Closed-form bounds for a C₁₂H₁₂ non-Kekulé diradical with one hexagon in the Hubbard model

The molecule is C₁₂H₁₂, with the SMILES [CH2]C(=C)C=C([CH2])c1ccccc1. Its 12 carbons, numbered in that order, have one π orbital each, and the 12 bonds are 1–2–3, 4–5–6, 7–8–9–10–11–12, 2–4, 5–7 and 7–12. The Hamiltonian is H = −t Σ hᵢⱼ + U Σ nᵢ↑nᵢ↓, where hᵢⱼ = Σσ (c†ᵢσ cⱼσ + h.c.) hops along a bond. Here t = 1 and U = 8, so energies are in units of t.

We bracket E₀, the lowest energy of this finite lattice model with 12 π electrons, from the bond graph and its spectrum. Working figures are rounded, while bounds come from interval arithmetic.

Bounds are rounded outwards (lower ones down, upper ones up), and working figures to the nearest. Gaps and percentages come from the printed bounds.

The graph is bipartite, with the seven atoms 1, 3, 4, 6, 7, 9 and 11 on one sublattice and five on the other, so by Lieb's theorem the ground state has spin 1. Its adjacency matrix A has two zero eigenvalues, and the others are ±x, where y = x² solves y⁵ − 12y⁴ + 51y³ − 94y² + 74y − 20 = 0. So x = 2.23607, 1.84776, 1.41421, 1 and 0.76537. Dropping the repulsion gives E₀ ≥ −2Σx ≥ −14.527.

At half filling the repulsion equals 4Σ(nᵢ − 1)². Give each atom all of its repulsion and half of each hop. Its d neighbours act as one orbital with hopping √d/2, so that star's lowest energy is 2 − √(4 + d). With three of degree 1, six of degree 2 and three of degree 3, E₀ ≥ −3×0.2361 − 6×0.4495 − 3×0.6458 = −5.3427.

Langer and Mattis's bound splits H − 24 by spin, into two copies of Tσ + 2Σsᵢ(nᵢσ − ½), where Tσ is one spin's hopping and sᵢ = 2nᵢ,−σ − 1 = ±1 is conserved. With s the diagonal matrix of those signs, each is at least −½tr√(A² + 4 − 2(As + sA)). Changing sign on one sublattice reverses only the last term, so by concavity it can be dropped:
E₀ ≥ 24 − tr√(A² + 4) ≈ 24 − 2(3.0000 + 2.7229 + 2.4495 + 2.2361 + 2.1414) − 2×2 = −5.0998, and the certified bound is E₀ ≥ −5.100.

Counting closed walks avoids the eigenvalues. From tr A² = 24, Jensen's inequality gives E₀ ≥ 24 − 12√(2 + 4) ≥ −5.394. The graph has 12 bonds, 15 two-bond paths, 16 three-bond paths, three three-armed stars and one 6-cycle, so tr A⁴ = 2×12 + 4×15 = 84 and tr A⁶ = 2×12 + 12×15 + 6×16 + 12×3 + 12×1 = 348. The Gauss rule with these moments of y = x² has nodes at the roots of y² − 5y + 3, 0.697 and 4.303, with weights 7.664 and 4.336. It can only overestimate √(y + 4), whose fourth derivative is negative, so E₀ ≥ −5.105, which recovers 98% of the 0.294 that Jensen lost.

For upper bounds, let the two spins fill the negative levels of −A with opposite staggered potentials ±Δ. At Δ = 3.8, with ω = √(x² + Δ²), each eigenvalue ±x contributes −x²/ω to the hopping energy and Δ/ω to the total staggered moment.

x | eigenvalues | ω | x²/ω | Δ/ω
2.23607 | 2 | 4.4091 | 1.1340 | 0.8619
1.84776 | 2 | 4.2254 | 0.8080 | 0.8993
1.41421 | 2 | 4.0546 | 0.4933 | 0.9372
1.00000 | 2 | 3.9294 | 0.2545 | 0.9671
0.76537 | 2 | 3.8763 | 0.1511 | 0.9803
0.00000 | 2 | 3.8000 | 0.0000 | 1.0000

The hopping energy is −5.6818, and the moment per atom is m = 0.94097. Each atom's double occupancy is (1 − mᵢ²)/4, and uneven moments only lower the total, so this spin-density wave's repulsion is at most 24(1 − m²) ≈ 2.7498, and E₀ ≤ −2.931. A self-consistent unrestricted determinant reaches −2.942, with |n↑ − n↓| = 0.97 (1, 3, 6), 0.94 (4, 8, 9, 10, 11, 12) and 0.91 (2, 5, 7) on the atoms in brackets.

A product of singlets puts the six-electron ground state on the hexagon {7, 8, 9, 10, 11, 12} (at most −2.0481) and the two-electron one on 2–4 and 5–6 (4 − √20 = −0.4721 each), and leaves one electron on each of atoms 1 and 3. The other four bonds average to zero, so E₀ ≤ −2.992.

With the product of singlets, −5.100 ≤ E₀ ≤ −2.992, a gap of 70% of that state's binding energy from separate atoms. The ground state is also a trial state at any other U′, with energy E₀ + (U′ − 8)D, where D = Σ⟨nᵢ↑nᵢ↓⟩. Langer and Mattis's bound is −9.051 at U′ = 3 and −1.777 at U′ = 26.5, so (−1.777 + 2.992)/18.5 ≤ D ≤ (−2.992 + 9.051)/5. The mean double occupancy D/12 therefore lies between 0.005 and 0.101.